An electron around a charged core in a spherical shell with a Neumann wall: local-energy bounds

In effective atomic units, H = −½∇² − 2/r acts in the 3D continuum region 2 < r < 8, with ∂ψ/∂r = 0 at r = 2 and ψ = 0 at r = 8. Bound E, the lowest level with ℓ = 2, from both sides. Levels are counted within that sector.

Bounds, including intermediate ones, are rounded outwards (lower ones down, upper ones up). Gaps and shortfalls come from the printed numbers.

Since −2/r ≥ −1, and the lowest level without it is at least 0.2538, E ≥ −0.7462.

Put r = 2 + 6x and write the radial function as f(x)/r. On 0 < x < 1,
  Hf = [−(1 + 6x + 9x²)f″ − (18 + 216x)f]/(72 + 432x + 648x²).
The boundary conditions are f′(0) = 3f(0) and f(1) = 0. If f > 0 inside, E lies between the extremes of the local energy e = Hf/f (Barta). For e to stay finite, f needs f″(1) = 0.

Degree 3 allows:
  f = (1 − x)(1 + 4x − 2x²) = 1 + 3x − 6x² + 2x³,
  f′ = 3 − 12x + 6x²,
  f″ = −12 + 12x,
  (72 + 432x + 648x²)·Hf = −6 − 210x − 504x² + 1152x³ − 432x⁴,
  e = (−1 − 36x − 120x² + 72x³)/(12 + 120x + 372x² + 288x³ − 216x⁴).
Expand both polynomials in x^j(1 − x)^(4 − j):
j | numerator | denominator | ratio
0 | −1 | 12 | −0.083
1 | −40 | 168 | −0.238
2 | −234 | 804 | −0.291
3 | −280 | 1440 | −0.194
4 | −85 | 576 | −0.148
The denominators are positive, so f has no other zero and e is a weighted mean of the ratios. Rows 2 and 0, rounded outwards, prove −0.292 ≤ E ≤ −0.083. Subdivision sharpens that to −0.238 ≤ E ≤ −0.083, with e least near x = 0.25.

Degree 9 does better:
  f = (1 − x)(9 + 36x + 24x² − 146x³ + 179x⁴ − 100x⁵ + 21x⁶ + 4x⁷ − 2x⁸) = 9 + 27x − 12x² − 170x³ + 325x⁴ − 279x⁵ + 121x⁶ − 17x⁷ − 6x⁸ + 2x⁹,
  f′ = 27 − 24x − 510x² + 1300x³ − 1395x⁴ + 726x⁵ − 119x⁶ − 48x⁷ + 18x⁸,
  f″ = −24 − 1020x + 3900x² − 5580x³ + 3630x⁴ − 714x⁵ − 336x⁶ + 144x⁷,
  (72 + 432x + 648x²)·Hf = −138 − 1266x − 3180x² − 2988x³ + 25620x⁴ − 36024x⁵ + 30036x⁶ − 17532x⁷ + 5940x⁸ − 36x⁹ − 432x¹⁰,
  e = (−23 − 234x − 764x² − 1262x³ + 3008x⁴ − 2996x⁵ + 2010x⁶ − 912x⁷ + 78x⁸ + 72x⁹)/(108 + 1080x + 3852x² + 3864x³ − 5772x⁴ − 4080x⁵ + 12384x⁶ − 9240x⁷ + 2532x⁸ + 288x⁹ − 216x¹⁰).
Expand both polynomials in x^j(1 − x)^(10 − j):
j | numerator | denominator | ratio
0 | −23 | 108 | −0.21296
1 | −464 | 2160 | −0.21481
2 | −3905 | 18432 | −0.21186
3 | −18558 | 86520 | −0.21449
4 | −51704 | 242532 | −0.21318
5 | −89514 | 421440 | −0.21240
6 | −99814 | 469044 | −0.21280
7 | −72042 | 338688 | −0.21271
8 | −32791 | 154476 | −0.21227
9 | −8682 | 40800 | −0.21279
10 | −1023 | 4800 | −0.21313
Rows 1 and 2, rounded outwards, prove −0.21482 ≤ E ≤ −0.21185. Subdivision sharpens that to −0.21357 ≤ E ≤ −0.21262, with e least near x = 0.05.

The next level in the sector is Δ ≈ 0.317 higher. Polynomials fitted to flatten e about a numerical solution's energy, checked exactly, give:
degree | lower | upper | gap/Δ | seconds
5 | −0.235 | −0.189 | 0.15 | 0.008
7 | −0.21345 | −0.21261 | 0.0026 | 0.01
9 | −0.21318 | −0.21295 | 7.3e-4 | 0.01
11 | −0.213108 | −0.213027 | 2.6e-4 | 0.02
14 | −0.2130713 | −0.2130651 | 2.0e-5 | 0.02
17 | −0.21306841 | −0.21306803 | 1.2e-6 | 0.03
21 | −0.2130682248 | −0.2130682167 | 2.6e-8 | 0.05

At E ≈ −0.2131 the eigenfunction's series begins 1 + 3x − 1.33x² − 19.3x³ + 40.8x⁴ − 63.2x⁵, and f/9 begins 1 + 3x − 1.33x² − 18.9x³ + 36.1x⁴ − 31x⁵. The printed f of degree 9 has ⟨r⟩ ≈ 4.122, against 4.120 for the eigenfunction (both uncertified). Its bounds are 0.0030 Δ apart, while its mean energy is only 8.0e-7 Δ above E (from unrounded values). The comparison bound falls short of the best upper bound by 1.7 Δ (potential's minimum).

The sector's lowest level of H + g/r is concave in g, with slope ⟨1/r⟩. Local-energy bounds put it above −0.18672 at g = 0.1, above −0.23979 at g = −0.1 and below −0.21306 at g = 0. The two chords give 0.2634 ≤ ⟨1/r⟩ ≤ 0.2673.